The first electron miniband of an InGaAs-based superlattice with five layers in 14.8 nm

At zero in-plane momentum, an electron's envelope u(z) has H = −(d/dz) p (d/dz) + V, with p = (38.1/m) meV nm² for a relative mass m. These model layers repeat without end:

layer | material | d (nm) | V (meV) | m
1 | In0.52Al0.48As | 2 | 520 | 0.075
2 | In0.53Ga0.47As | 5 | 0 | 0.043
3 | InP | 2 | 240 | 0.08
4 | In0.52Al0.48As | 0.8 | 520 | 0.075
5 | In0.53Ga0.47As | 5 | 0 | 0.043

Enclose miniband 1 for all Bloch vectors, in meV.

All bounds are rounded outwards (lower ones down, upper ones up). Widths, gaps and percentages come from the printed bounds.

A free (Neumann) cut lets u jump, so it can only lower the levels. A hard (Dirichlet) one forces u = 0, and can only raise them. Neither leaves any dependence on the Bloch vector. Cutting all five interfaces leaves boxes with levels V + p(jπ/d)², from j = 0 if free and j = 1 if hard. Here p ≈ 508, 886, 476.3, 508, 886 and pπ²/d² ≈ 1253, 350, 1175, 7834, 350. Rounded outwards, the free levels start 0, 0 and the hard ones 350, 350.

Cutting through the middles of layers 1 and 4 leaves two wells.

between layers | lowest free levels ≥ | lowest hard levels ≤
1 and 4 | 90.9 | 118.5, 492.3
4 and 1 | 78.5, 407.1 | 182.2

Sorted, these put miniband 1 in [78.5, 118.5] and miniband 2 above 90.9, which doesn't separate them.

Each level is certified by a count. A layer's solution with end values u and w gives ⟨H − E⟩ = a(u² + w²) − 2buw, where q = √(|E − V|/p), a = pq cot qd and b = pq/sin qd (hyperbolic if E < V). Adding these forms gives an exact Schur complement, a cyclic matrix in which neighbouring interfaces couple by −b (the last by +b if u is antiperiodic). So the levels below E number Σ ⌊qd/π⌋, over layers with E > V, plus that matrix's negative pivots (Wittrick–Williams).

By Floquet theory the bottom of miniband 1 is the first periodic level. At E = 89.8, with p and q unrounded in the later columns:

layer | E − V | q | qd | a | b
1 | −430.2 | 0.9202 | 1.840 | 491.65 | 152.25
2 | 89.8 | 0.3184 | 1.592 | −5.92 | 282.14
3 | −150.2 | 0.5616 | 1.123 | 330.74 | 194.56
4 | −430.2 | 0.9202 | 0.736 | 745.78 | 581.07
5 | 89.8 | 0.3184 | 1.592 | −5.92 | 282.14

From the interface before layer 1, the diagonal is 485.73, 485.73, 324.82, 1076.52, 739.86 and the corner entry −282.14. These rounded entries have pivots 486, 438, 143, 812, 1.3, of the same signs as the exact ones, so the count is 0 + 0 = 0 and the bottom is above 89.8.

The top of miniband 1 is the first antiperiodic level. At E = 103.5:

layer | E − V | q | qd | a | b
1 | −416.5 | 0.9055 | 1.811 | 485.25 | 154.54
2 | 103.5 | 0.3418 | 1.709 | −42.08 | 305.74
3 | −136.5 | 0.5354 | 1.071 | 322.85 | 198.05
4 | −416.5 | 0.9055 | 0.724 | 742.37 | 582.69
5 | 103.5 | 0.3418 | 1.709 | −42.08 | 305.74

From the interface before layer 1, the diagonal is 443.17, 443.17, 280.77, 1065.22, 700.29 and the corner entry 305.74. These rounded entries have pivots 443, 389, 40.6, 100, −17.0, of the same signs as the exact ones, so the count is 0 + 1 = 1 and the top is below 103.5.

Bisecting on the same count gives the levels for each choice of cut:

cut at | bottom ≥ | top ≤ | excess over the last row's width | time
every interface | 0 | 350 | 2474% | –
every barrier | 78.5 | 118.5 | 194% | 0.2 s
middle of layer 1 only | 89.0 | 107.9 | 39% | 67 ms on average
middle of layer 2 only | 82.9 | 117.8 | 157% | –
middle of layer 3 only | 80.4 | 113.9 | 146% | –
middle of layer 4 only | 82.7 | 104.7 | 62% | –
middle of layer 5 only | 89.72 | 103.45 | 0.96% | –
no cut | 89.85 | 103.45 | – | 74 ms

The free cut in layer 4 loses about 7.2 at the bottom. Adding γu² just after it and subtracting γu² just before it changes nothing in the uncut crystal, but makes the bound 88.18 at γ = 69, 89.84 at γ = 140 and 80.68 at γ = 280 meV nm. These γ are chosen from the uncut crystal's edge state, as about half, once and twice its p(du/dz)/u ≈ 138 there.

With no cut, the bottom is also at most 89.86 and the top at least 103.44, so the width lies in [13.58, 13.60]. Miniband 2 starts in [117.79, 117.80], so the gap above lies in [14.34, 14.36].